³³S in the d5/2–s1/2–d3/2 shell model with a surface delta force, spin 1/2

³³S is modelled as eight protons and nine neutrons outside an inert ¹⁶O core, in the finite basis of the orbits 0d5/2, 1s1/2 and 0d3/2 at ε = 0, 0.9 and 5.1 MeV. They interact only through the surface delta force −4πA δ(Ω₁₂), with all radial integrals set to 1 and A = 1 MeV for pairs of isospin 0 and 0.7 MeV for isospin 1. Bound E, the lowest of the 1,089 levels with spin I = 1/2.

Bounds are rounded outwards (lower ones down, upper ones up). Gaps come from the printed numbers, and each set of other percentages is rounded to sum to 100%, counting any unlisted rest.

Diagonal elements of the interaction V, in MeV:
d5/2–d5/2, J = 0…5: −2.10, −1.63, −0.48, −0.91, −0.20, −1.43
d5/2–s1/2, J = 2, 3: −0.80, −2.00 (T = 0) and −0.84, 0 (T = 1)
d5/2–d3/2, J = 1…4: −3.60, −1.43, −0.74, −1.43 (T = 0) and 0, −0.24, 0, −0.80 (T = 1)
s1/2–s1/2, J = 0, 1: −0.70, −1.00
s1/2–d3/2, J = 1, 2: −2.00, −1.20 (T = 0) and 0, −0.56 (T = 1)
d3/2–d3/2, J = 0…3: −1.40, −1.20, −0.28, −1.20
Between J = 0 pairs in d5/2, s1/2, d3/2, V ≈ [−2.10, −1.21, −1.71; −1.21, −0.70, −0.99; −1.71, −0.99, −1.40].

Average over all determinants of protons (d5/2)⁶ (s1/2)², neutrons (d5/2)⁶ (s1/2)² (d3/2)¹. Pair counts times means of the unrounded V, isospin 0 then 1, are 21·(−1.2857) + 45·(−0.4200) for d5/2–d5/2, 12·(−1.5000) + 36·(−0.3500) for d5/2–s1/2, 3·(−1.5000) + 9·(−0.3500) for d5/2–d3/2, 3·(−1.0000) + 3·(−0.7000) for s1/2–s1/2 and 1·(−1.5000) + 3·(−0.3500) for s1/2–d3/2. With Σε = 8.7, this centroid, taken without regard to spin, is −83.10.

H is the sum over 136 pairs of V + (ε₁ + ε₂)/16, whose lowest eigenvalues, with their (J, T), are at least −5.774 (1, 0), −3.988 (0, 1), −3.347 (3, 0) and −3.157 (2, 0). So E ≥ 136·(−5.774) ≥ −785.27. By Sasaki's bound one pair state holds at most (17 − 1)/2 = 8 pairs, so filling the multiplets gives E ≥ 24·(−5.774) + 24·(−3.988) + 56·(−3.347) + 32·(−3.157) ≥ −522.75.

Minimizing ⟨H⟩ over two-body density matrices that obey necessary conditions gives a lower bound. Coupled to good angular momentum, the matrix has 63 entries, with ⟨I²⟩ = 3/4 and ⟨T²⟩ ≥ 3/4. D, Q and G require ⟨O†O⟩ ≥ 0 for O = aa, a†a† and a†a, and T1 and T2 require ⟨O†O + OO†⟩ ≥ 0 for a†a†a† and a†a†a, in blocks labelled by the rank and isospin of O. Where a row's optimum clearly violates a block not yet imposed, one is named.
conditions | blocks, largest size | E ≥ | gap | violated eigenvalue | time
D | 10, 5 | −380.55 | 13735% | G(2, 0): −6.9 | 30 ms
DQ | 20, 5 | −119.80 | 1607% | G(2, 0): −0.90 | 40 ms
DG | 22, 8 | −93.90 | 402% | Q(3, 0): −0.18 | 60 ms
DQG | 32, 8 | −92.06 | 317% | T2(3/2, 1/2): −0.12 | 70 ms
+T1 | 45, 22 | −92.06 | 317% | T2(3/2, 1/2): −0.12 | 0.2 s
+T2 | 60, 66 | −89.79 | 211% | – | 0.9 s
From above, diagonalization (13,029 states, 6 s) gives −85.25. So −89.79 ≤ E ≤ −85.25 MeV, with the lower bound from the +T2 row, whose own certificate isn't printed. Gaps to that upper bound are shares of 2.15 MeV, the trial state's gain below the centroid.

In the trial state, the DQG certificate's squares make up its gap of 6.81 MeV (G 87%, Q 13%). Of its 12 G blocks, these matter most. Listed, from unrounded values, are the lowest eigenvalue at the DQ optimum, the MeV lost if the block is dropped, its squares' value in the trial state, and the main transitions in its leading square.
block | eigenvalue | loss | value | transitions
(1, 0) | −0.77 | 5.5 | 0.64 | 52% d3/2→d5/2, 17% d3/2→d3/2, 13% s1/2→s1/2
(2, 1) | −0.30 | 2.7 | 1.06 | 27% s1/2→d5/2, 24% d3/2→d5/2, 22% d3/2→s1/2
(1, 1) | −0.30 | 2.3 | 1.89 | 44% d3/2→d5/2, 25% d5/2→d5/2, 13% s1/2→s1/2
(2, 0) | −0.90 | 1.3 | 1.07 | 30% d3/2→d5/2, 25% d3/2→s1/2, 14% d5/2→s1/2
(3, 0) | −0.62 | 0.91 | 0.83 | 49% d3/2→d5/2, 27% d5/2→d5/2, 17% d3/2→d3/2
(3, 1) | −0.18 | 0.043 | 0.44 | 39% s1/2→d5/2, 24% d5/2→d5/2, 22% d5/2→s1/2

The orbits' occupations (uncertified), and the number of pairs in the fullest J = 0 isotriplet:
optimum | d5/2 | s1/2 | d3/2 | pairs
DQ | 9.24 | 3.04 | 4.72 | 5.96
DQG | 9.99 | 3.16 | 3.85 | 2.99
+T1 | 9.96 | 3.16 | 3.88 | 2.98
+T2 | 10.58 | 3.30 | 3.11 | 3.02
diagonalization | 10.84 | 2.86 | 3.30 | 2.71

With ⟨H⟩ ≤ −85.25 added, the last rung proves that the lowest state has, on average, 8.59 to 12.00 nucleons in d5/2, 1.51 to 4.00 in s1/2 and 1.18 to 5.40 in d3/2.